6 repelling beads joined by 7 springs into two beads bridged by strands of 1, 2 and 4 springs

Classical beads a to f move in three dimensions. Each of the springs ab, ac, bc, bf, cd, de, ef has the energy r²/2, and each of the 15 pairs of beads adds 1/r³, r being their distance. Springs can cross. Enclose the lowest energy E₀.

Bounds are rounded outwards (lower ones down, upper ones up), the best c down, and energies in other dimensions up. Gaps come from the printed bounds.

For any w > 0, 1/r³ ≥ m(w) − wr²/2 with m = (5/2)(w/3)^(3/5), and equality at w = 3/r⁵. Giving each pair a weight w leaves Σ m(w) plus a quadratic form in the positions, with the matrix Ω = L − L(w), where L is the springs' graph Laplacian and L(w) that of the weights. So Ω ⪰ 0 proves E₀ ≥ Σ m(w).

Equal weights. The degrees are 2, 3, 3, 2, 2, 2, and det(λ − L) = λ(λ − 1)(λ − 3)(λ − 4)(λ² − 6λ + 7). Its lowest nonzero root, 1, must cover the eigenvalue 6w of L(w), so w = 0.1666 (rounded down) and E₀ ≥ 6.61.

Paths. There are 7, 7, 1 pairs at graph distances D = 1, 2, 3. Try w = c/D⁵. By Cauchy–Schwarz a pair's r² is at most D times the sum of r² along a shortest path, so it loads each spring there by c/D⁴, shared equally among such paths. The loads, divided by c, are
bf cd: 1 + 3/16 + (1/2)/81 = 1.1937
de ef: 1 + 2/16 + (1/2)/81 = 1.1312
bc: 1 + 2/16 = 1.125
ab ac: 1 + 1/16 + (1/2)/81 = 1.0687
Loads up to 1 keep Ω ⪰ 0, so c ≈ 0.838. The unrounded c gives m ≈ 1.1629, 0.1454, 0.0431 and E₀ ≥ 9.20. Testing Ω directly allows c = 0.8916, for 9.55.

Free weights. E is convex in the Gram matrix of the beads, so its minimum in 5 dimensions is easy to find, and its unrounded distances give the best w, here rounded down.
pairs | D | r | w | m
ab ac | 1 | 1.265 | 0.927 | 1.23571
bc | 1 | 1.292 | 0.831 | 1.15725
bf cd | 1 | 1.318 | 0.754 | 1.09167
de ef | 1 | 1.302 | 0.8 | 1.13115
ad af | 2 | 2.566 | 0.0269 | 0.14775
bd cf | 2 | 2.108 | 0.0721 | 0.26695
be ce | 2 | 2.131 | 0.0682 | 0.25819
df | 2 | 2.093 | 0.0747 | 0.27268
ae | 3 | 3.118 | 0.0101 | 0.08208
Ω has the diagonal 0.082, 0.348, 0.348, 0.272, 0.254, 0.272, and exact elimination finds only the positive pivots 0.08, 0.283, 0.09, 0.003, 0.002. So E₀ ≥ 9.7748. Weights of 14 digits (<0.01 s) give 9.7794011, and with the best of 150 descents in 3D,
9.7794011 ≤ E₀ ≤ 9.7794012.

Relative to the upper bound, the gap is 32% with equal weights, 5.9% with paths, 2.3% with the best c and under 0.0001% with free weights. The relaxed optimum spans 2 dimensions (numerically), with Σx² = 6.47, 3.03 along its principal axes. In a ground state the form ½ Σ Ω_ij x_i·x_j of the 14-digit weights can't exceed their gap, 1×10⁻⁷. Past its lowest 3, the eigenvalues of that Ω exceed 0.18, so the squared distances from a plane sum to at most 2×10⁻⁶. In 1D the best found is 15.066.